Relaxation rate of a facilitated spin chain

In equilibrium the sites of an infinite chain independently hold 0 or 1, with probabilities 1/5 and 4/5. Site i is redrawn at rate 1 if at least one of the sets {i − 1, i + 2}, {i + 2, i + 3} and {i − 1, i + 1, i + 3} holds only 1's, and is frozen otherwise. Bound the generator's gap Δ.

All bounds are rounded outwards (lower ones down, upper ones up). The percentage width comes from the printed bounds.

Minus the generator is H = Σhᵢ, where hᵢ = g(1 − average over site i), and the rate g depends on the context, which is written with a dot for that site. A site with 111 on its right is always mobile, so that string can spread to free any site, and only constants are invariant.

On 2 free sites (in parentheses) between fixed ones, the nonzero blocks of H are
0(00,01)011 (and 5 more with this spectrum): [[4,−4], [−1,1]]/5, eigenvalues 0, 1
0(00,01,10,11)110 (and 3 more with this spectrum): [[4,0,−4,0], [0,4,0,−4], [−1,0,5,−4], [0,−1,−1,2]]/5, characteristic polynomial x(x − 1)(5x² − 10x + 4), eigenvalues 0, (5 − √5)/5, 1, (5 + √5)/5
0(00,01,10,11)111 (and 1 more with this spectrum): [[8,−4,−4,0], [−1,5,0,−4], [−1,0,5,−4], [0,−1,−1,2]]/5, eigenvalues 0, 1 (×2), 2
1(01,10,11)010: [[4,0,−4], [0,4,−4], [−1,−1,2]]/5, eigenvalues 0, 4/5, 6/5

On 3 free sites, the slowest blocks of H are
0(000,001,010,011,100,101,110,111)110: [[4,0,−4,0,0,0,0,0], [0,8,0,−4,0,−4,0,0], [−1,0,5,−4,0,0,0,0], [0,−1,−1,6,0,0,0,−4], [0,0,0,0,4,0,−4,0], [0,−1,0,0,0,5,0,−4], [0,0,0,0,−1,0,5,−4], [0,0,0,−1,0,−1,−1,3]]/5, characteristic polynomial x(x − 1)²(5x² − 10x + 4)(25x³ − 100x² + 115x − 32), eigenvalues 0, 0.409, (5 − √5)/5, 1 (×2), (5 + √5)/5, …
1(000,001,010,011,100,101,110,111)011: [[4,−4,0,0,0,0,0,0], [−1,5,0,0,0,−4,0,0], [0,0,4,−4,0,0,0,0], [0,0,−1,5,0,0,0,−4], [0,0,0,0,4,−4,0,0], [0,−1,0,0,−1,6,0,−4], [0,0,0,0,0,0,4,−4], [0,0,0,−1,0,−1,−1,3]]/5, characteristic polynomial x(x − 1)(5x² − 10x + 4)(125x⁴ − 500x³ + 675x² − 360x + 64), eigenvalues 0, 0.376, (5 − √5)/5, 0.641, 1, …

A short certificate, checked exactly, is M = 0.23{h₁,h₂} + 0.16{h₂,h₃} + 0.32{h₃,h₄} + 0.29{h₄,h₅} + 0.3{h₁,h₃} + 0.45{h₂,h₄} + 0.25{h₃,h₅} + 0.6{h₁,h₄} + 0.4{h₂,h₅} + {h₁,h₅} + ΣᵢΣ_P aᵢ(P) Pᵢ ≥ 0, where h = ΣP, with one projector P for each context:
context | a₁, a₂, a₃, a₄, a₅ | 1 − Σa
0·011 | 0.23, 0.22, 0.15, 0.17, 0.12 | 0.11
0·111 | 0.45, 0.5, 0.34, −0.13, −0.27 | 0.11
1·010 | 0.06, 0.05, 0.25, 0.35, 0.18 | 0.11
1·011 | 0.2, 0.15, 0.2, 0.17, 0.17 | 0.11
1·101 | 0.07, 0.25, 0.12, 0.32, 0.13 | 0.11
1·110 | 0.09, 0.17, 0.12, 0.32, 0.19 | 0.11
1·111 | 0.1, 0, 0.05, 0.42, 0.32 | 0.11
The anticommutators have total weight 1 at each distance up to 4, as in H², and farther terms commute and have products ≥ 0. So the translates of M add up to at most H² − 0.11H, and Δ ≥ 0.11.

Upper bounds. A test function Σₓe^(ikx)uₓ gives Δ ≤ f/S, its Dirichlet form over its variance, per site. Below, [w] is 1 where the string w occurs and 0 elsewhere. For u = [000000] at k = 0, f sums probability × rate × |change|² over one direction of each move that contributes: 00000(1→0)011 64/1953125 × 1/5 × 4; 00000(1→0)111 256/1953125 × 1/5 × 1; 10000(1→0)011 256/1953125 × 1/5 × 1. S is the Fourier sum of the covariances at all distances, and both come from unrounded values. The best few distinct bounds from each length of string, with k the best multiple of π/2 or π/3 for each u:
u | mean | covariance at distance 0, 1, … | k | S | f | Δ ≤
[0] | 1/5 | 4/25 | 0 | 4/25 | 2176/15625 | 544/625
[01] | 4/25 | 84/625, −16/625 | π | 116/625 | 2624/15625 | 656/725
[11] | 16/25 | 144/625, 64/625 | 0 | 272/625 | 1344/3125 | 84/85
[000] | 1/125 | 124/15625, 24/15625, 4/15625 | 0 | 36/3125 | 768/78125 | 64/75
[101] | 16/125 | 0.112, −256/15625, 64/15625 | π | 2384/15625 | 11392/78125 | 712/745
[0000] | 1/625 | 0.00160, 0.000317, 24/390625, 4/390625 | 0 | 928/390625 | 768/390625 | 24/29
[00000] | 1/3125 | 0.000320, 0.0000639, 0.0000127, 2.46×10⁻⁶, … | 0 | 0.0004788 | 0.0003932 | 0.822
[000000] | 1/15625 | 0.0000640, 0.0000128, 2.56×10⁻⁶, 5.08×10⁻⁷, … | 0 | 23424/244140625 | 768/9765625 | 50/61
Optimizing u on 2, 3, 7, 9 sites (2, 4, 64, 256 parameters, 0.4 s) gives Δ ≤ 0.832, 0.688, 0.381, 0.350 at k = 0.

Lower bounds. Let εₘ be the least nonzero level of m consecutive terms with the worst fixed boundary. Terms more than 3 apart commute, so their products are ≥ 0, and ‖h‖ ≤ 1. Squaring the block and adding its translates, as Knabe did, then gives Δ ≥ (mεₘ − 3²)/(m − 3), which no length below makes positive. More flexibly, a semidefinite program makes Σᵢⱼhᵢhⱼ/(m − |i − j|) − γΣhᵢ/m + Y⊗1 − 1⊗Y ≥ 0 on the block, where Y acts on the excited states of m − 1 terms, within each class of strings that they connect. Over all translates Y cancels and only distant products are missing, so H² ≥ γH and Δ ≥ γ.
m | largest matrix | εₘ ≥ | that boundary | unknowns in Y | γ | seconds
4 | 16 | 0.3399 | 0…011 | 229 | 0.183 | 0.2
5 | 32 | 0.2746 | 0…011 | 1067 | 0.265 | 1
6 | 64 | 0.2951 | 0…100 | 4500 | 0.284 | 23
7 | 128 | 0.2951 | 0…000 | – | not run | 0.1
8 | 256 | 0.2951 | 0…000 | – | not run | 0.5

What mattered at m = 5. Each version of that inequality is limited by a worst block state (uncertified), whose products at distance 0, 1, … add up to about the best γ, in units of its energy. With Y = 0 it has 48, ≈0, 13, 39, ≈0% of its energy on successive terms, whereas Y forces equal shares.
version | % of its energy in the leading contexts | products by distance | γ
Y = 0 | 0·111: 39, 1·110: 39, 0·011: 11, 1·111: 6, the rest: 5 | 1.000, −0.065, −0.280, −0.967, ≈0 | none
no products beyond distance 3 | 0·011: 26, 1·110: 20, 1·011: 17, 1·111: 14, the rest: 23 | 1.000, −0.172, −0.256, −0.353 | 0.218
full | 0·011: 26, 1·111: 21, 1·110: 18, 0·111: 18, the rest: 17 | 1.000, −0.020, −0.419, −0.309, 0.013 | 0.265

So 0.284 ≤ Δ ≤ 0.350, a width of 19% of the upper bound.